First hole band in a continuum model of twisted bilayer WS₂ at 4.5°

Take a moiré period of 4.0 nm and a mass of 0.4 mₑ, rounded so that a wave p = (h, j), in reciprocal vectors 60° apart, costs 313|p|² = 313(h² + hj + j²) meV. Summing over g = (1, 0), (−1, 1), (0, −1), and with illustrative couplings, one valley's holes see −22 Σ cos(g·r + 75°) in layer 1 and −22 Σ cos(g·r − 75°) in layer 2. Tunnelling out of layer 2 multiplies by −18 Σ exp(iq·r), over q = (−1/3, −1/3), (2/3, −1/3), (−1/3, 2/3). Bloch vector k has p = k + G + K in layer 1 and k + G − K in layer 2, with K = (1/3, 1/3). G is any reciprocal vector. With bands E₁(k) ≤ E₂(k) ≤ …, bound the first one's width W and the gap Δ = min E₂ − max E₁, and test whether the band is topological.

Bounds not marked as approximate are rounded outwards (lower ones down, upper ones up), scaled squared distances up and margins down. Percentages and bounds on W and Δ come from the printed numbers.

The potential is at least −46.7 and the tunnelling at most 54 in norm, so H ≥ 313|p|² − 100.7. Using that on the waves beyond a cutoff, in the Schur complement, gives a lower matrix to set against Ritz's. At Γ and ±K, combine each wave with its turns by 120°, which takes (1, 0) to (−1, 1), and by 240°, weighted by 1, ωᵐ and ω²ᵐ, with ω = exp(2πi/3). H conserves this rotation index m, and the waves with |p|² ≤ 1/3 give these small matrices:

k | m | layer: diagonal entry | size of coupling | lowest level ≤ | with more waves
Γ | 0 | 1: 313/3 − 22 cos 75° ≈ 98.64; 2: 313/3 − 22 cos 75° ≈ 98.64 | 36 | 62.7 | [60.7, 60.8]
Γ | 1 | 1: 313/3 − 22 cos 195° ≈ 125.58; 2: 313/3 − 22 cos 195° ≈ 125.58 | 18 | 107.6 | [102.3, 102.4]
Γ | 2 | 1: 313/3 − 22 cos 315° ≈ 88.78; 2: 313/3 − 22 cos 315° ≈ 88.78 | 18 | 70.8 | [70.3, 70.4]
K | 0 | 1: 313/3 − 22 cos 75° ≈ 98.64; 2: 0 | 18√3 | −9.0 | [−11.5, −11.4]
K | 1 | 1: 313/3 − 22 cos 315° ≈ 88.78 | – | 88.8 | [85.0, 85.1]
K | 2 | 1: 313/3 − 22 cos 195° ≈ 125.58 | – | 125.6 | [119.8, 119.9]

Inversion with the layers swapped gives −K the levels of K, with the same m. In the whole zone |k| ≤ 1/√3, and one lower matrix serves for all levels below 87 if the omitted waves lie higher:

waves | omitted waves at least | upper − lower for E₁ and E₂ at the corners
24 | 313(√(13/3) − 1/√3)² − 100.7 ≈ 608 | up to about 0.17
42 | 313(√(19/3) − 1/√3)² − 100.7 ≈ 1076 | up to about 0.00055

The symmetry k → −k, the rotations and a mirror with complex conjugation leave 1/12 of the zone, a triangle with corners Γ = (0, 0), M = (1/2, 0) and K = (1/3, 1/3). Cut it into cells, and let μ ≤ E₁ be the lower matrix's least eigenvalue. For any point c, μ − 313|k − c|² is concave in k, so its least value at the corners bounds the whole cell. With rounded entries, four triangles give E₁ ≥ −11.9:

corners | μ there | c | 313 × squared distance to c | least difference
Γ, M, (1/6, 1/6) | 60.7, 1.0, 10.6 | (0.39, 0.05) | 54.5, 2.9, 11.8 | −1.9
(1/6, 1/6), (1/3, 1/12), K | 10.6, 2.9, −11.5 | (0.33, 0.3) | 20.8, 14.5, 0.4 | −11.9
(1/3, 1/12), (5/12, 1/6), K | 2.9, −6.5, −11.5 | (0.33, 0.3) | 14.5, 4.3, 0.4 | −11.9
(1/3, 1/12), M, (5/12, 1/6) | 2.9, 1.0, −6.5 | (5/12, 1/6) | 6.6, 6.6, 0 | −6.5

From above, freeze each cell's lowest state at its centre. Its energy is convex in k, so the corners prove E₁ ≤ 69.3:

corners | frozen state's energy there
Γ, (1/4, 0), (1/12, 1/12) | 69.3, 22.2, 38.3
(1/12, 1/12), (1/4, 0), (1/6, 1/6) | 37.3, 23.3, 12.6
(1/6, 1/6), M, K | 12.1, 9.6, −8.9
(1/4, 0), M, (1/6, 1/6) | 21.2, 3.9, 15.9

E₂ is bounded from below like E₁, after adding to the lower matrix a large multiple of the projector on the centre's lowest state, which has rank one. Conversely, E₁ ≤ −11.423 at K, E₁ ≥ 60.727 at Γ and E₂ ≤ 37.459 at M, so Δ ≤ −23.268 and W ≥ 72.150. The slack is the distance to that, as a share of it. Now bisect the worst cell repeatedly, each half keeping its parent's bound if that is better. Here the corner values and distances aren't rounded.

triangles, at most | min E₁ ≥ | max E₁ ≤ | min E₂ ≥ | W ≤ | slack | time
4 | −11.8 | 69.3 | 30.8 | 81.1 | 12% | 93 ms
16 | −11.427 | 60.745 | 37.384 | 72.172 | 0.030% | 0.4 s

So 72.150 ≤ W ≤ 72.172 and −23.361 ≤ Δ ≤ −23.268 meV. The bands overlap in energy, so these bounds don't show that band 1 is separate, or decide its Chern number.

As the bias (half of which is added to layer 1, and half taken from the last layer) varies from its 0 meV, these are the lowest state's m and the least margin by which it lies below the next:

bias | Γ | K | −K
0 | 0, by 9.5 | 0, by 96 | 0, by 96
5 | 0, by 9.5 | 0, by 101 | 0, by 91
15 | 0, by 8.7 | 0, by 110 | 0, by 82
40 | 0, by 5.2 | 0, by 133 | 0, by 61
80 | 0, by 0.42 | 0, by 171 | 0, by 31